Lower bounds from spin-reflection positivity for an acyclic C₁₀H₁₂ non-Kekulé diradical in the Pariser–Parr–Pople model

The molecule is C₁₀H₁₂, with the SMILES [CH2]C(=C)C([CH2])=CC=CC=C. Its 10 carbons, numbered in that order, have one π orbital each, and the nine bonds are 1–2–3, 4–5, 6–7–8–9–10, 2–4 and 4–6. The Hamiltonian is H = −t Σ hᵢⱼ + U Σ nᵢ↑nᵢ↓ + Σ Vᵢⱼ(nᵢ − 1)(nⱼ − 1), where hᵢⱼ = Σσ (c†ᵢσ cⱼσ + h.c.) hops along a bond. Here t = 2.4 eV and U = 11.13 eV. The geometry is idealized as flat, with bonds of 1.4 Å and 120° angles; 1–2–4–6, 2–4–6–7, 4–6–7–8, 6–7–8–9 and 7–8–9–10 are trans. The last sum has each pair of atoms once. At r Å apart, Vᵢⱼ is the Mataga–Nishimoto form U/(1 + Ur/14.4) rounded to 0.01 eV, which at the shortest distances gives 5.35 eV at 1.40 Å, 3.87 eV at 2.425 Å and 3.52 eV at 2.80 Å.

E(M) is the lowest energy of this finite lattice model with 10 π electrons and Sᶻ = M, that is, with total spin at least M. We certify these energies and the spin gap.

Bounds are rounded outwards (lower ones down, upper ones up), unless marked ≈. Differences and percentages come from the printed numbers, and errors marked < are rounded up.

Atoms 1, 3, 4, 7 and 9 form one sublattice, against five in the other, and we start from half the difference, M = 0. Exchange particles and holes for the down spins, with a sign on one sublattice. A state becomes a 252×252 matrix W, indexed by the occupations a of five up electrons and b of five down holes. H acts as L(W) = TW + WT + D∘W, where T is the spinless hopping, ∘ multiplies entries, and D(a, b) = ½Σᵢⱼ Vᵢⱼ(aᵢ − bᵢ)(aⱼ − bⱼ) with Vᵢᵢ = 11.13 eV. Moving one electron from atom 1 to 2 costs D = 11.13 − 5.35 = 5.78 eV. The matrix V has no eigenvalue below 4.61 eV, so the cross term −a·Vb is minus a Gram matrix.

Replacing a Hermitian W by |W| can't raise that term and changes no other, so some lowest state has W₀ ⪰ 0 (Lieb). If W ≻ 0 and L(W) ⪰ eW, then E(0) tr(W₀W) = tr(W₀L(W)) ≥ e tr(W₀W). This matrix form of Barta's bound needs only 252×252 factorizations for 63,504 amplitudes. The Hückel levels are ±5.013, ±4.034, ±2.758, ±1.683 and 0 (twice) eV. W = 1 has L(W) = 2T, so the lowest five give e ≈ 2×(−13.488) = −26.976 eV. The best determinant found gives −14.46402 eV and a converged Lanczos vector −16.15351 eV. Errors below are measured from the latter, as shares of the correlation energy between the two, 1.68949 eV.

The matrix exp(−βT) is a projected spin-density-wave state, and multiplying its entries by exp(−gD), a Jastrow factor, keeps it positive (β and g are in 1/eV). With tr W² = 1 and δ = 10⁻⁷ added to the diagonal, the largest e and the Rayleigh quotient bracket E(0) (a dash is below −100):

β | g = 0 | g = 0.02 | g = 0.05 | g = 0.07 | g = 0.1
0.15 | [−19.5, −11.9] | [−20.0, −11.2] | [−20.8, −10.1] | [−21.3, −9.3] | [−22.0, −8.1]
0.3 | [−55, −14.9] | [−22.6, −14.9] | [−17.9, −14.4] | [−18.4, −13.9] | [−19.3, −12.8]
0.4 | [–, −15.0] | [−49, −15.37] | [−17.8, −15.43] | [−17.5, −15.16] | [−18.3, −14.3]
0.7 | [–, −14.0] | [–, −14.9] | [−34, −15.73] | [−21.7, −15.93] | [−18.1, −15.76]
1.5 | [–, −12.9] | [–, −14.0] | [−60, −15.17] | [−43, −15.62] | [−32, −15.79]
3 | [–, −12.6] | [–, −13.7] | [−79, −14.9] | [−59, −15.47] | [−45, −15.70]

The best lower bound here, at β = 0.4 and g = 0.07, errs by 80%, and the best upper bound, at β = 0.7 and g = 0.07, by 13%. Lanczos vectors grown from W = 1 needn't be positive, so δ is tuned for their lower bounds.

steps | least eigenvalue of W | δ | E(0) ≥ | error | E(0) ≤ | error
4 | −0.03 | 0.1 | −19.89 | 221% | −14.047 | 125%
8 | −0.007 | 0.03 | −18.04 | 112% | −15.987 | 9.9%
12 | −0.002 | 0.03 | −18.47 | 137% | −16.138 | 0.92%
16 | −2×10⁻⁴ | 0.003 | −16.76 | 36% | −16.15276 | 0.044%
24 | −10⁻⁵ | 3×10⁻⁴ | −16.236 | 4.9% | −16.15350 | 0.00059%
32 | −10⁻⁶ | 3×10⁻⁵ | −16.1592 | 0.34% | −16.15351 | <0.0006%

After 88 Lanczos steps, W's eigenvalues begin 0.608, 0.603, 0.190, 0.189 and 0.155. With δ = 10⁻⁷ it proves −16.15354 ≤ E(0) ≤ −16.15351 eV, in 0.5 s. Other sectors go the same way.

M | size of W | free electrons | E(M) ≥ | E(M) ≤ | E(M) − E(M − 1)
0 | 252 | −26.976 | −16.1536 | −16.1535 | –
1 | 210 | −26.976 | −16.0661 | −16.0660 | [0.0874, 0.0876]
2 | 120 | −23.610 | −14.0087 | −14.0086 | [2.0573, 2.0575]
3 | 45 | −18.094 | −10.7019 | −10.7018 | [3.3067, 3.3069]
4 | 10 | −10.026 | −5.9756 | −5.9755 | [4.7262, 4.7264]
5 | 1 | 0.000 | 0.0000 | 0.0000 | [5.9755, 5.9756]

So the ground state is a singlet, and the lowest state of higher spin is 0.0874 to 0.0876 eV above it, against 0.000 eV for free electrons.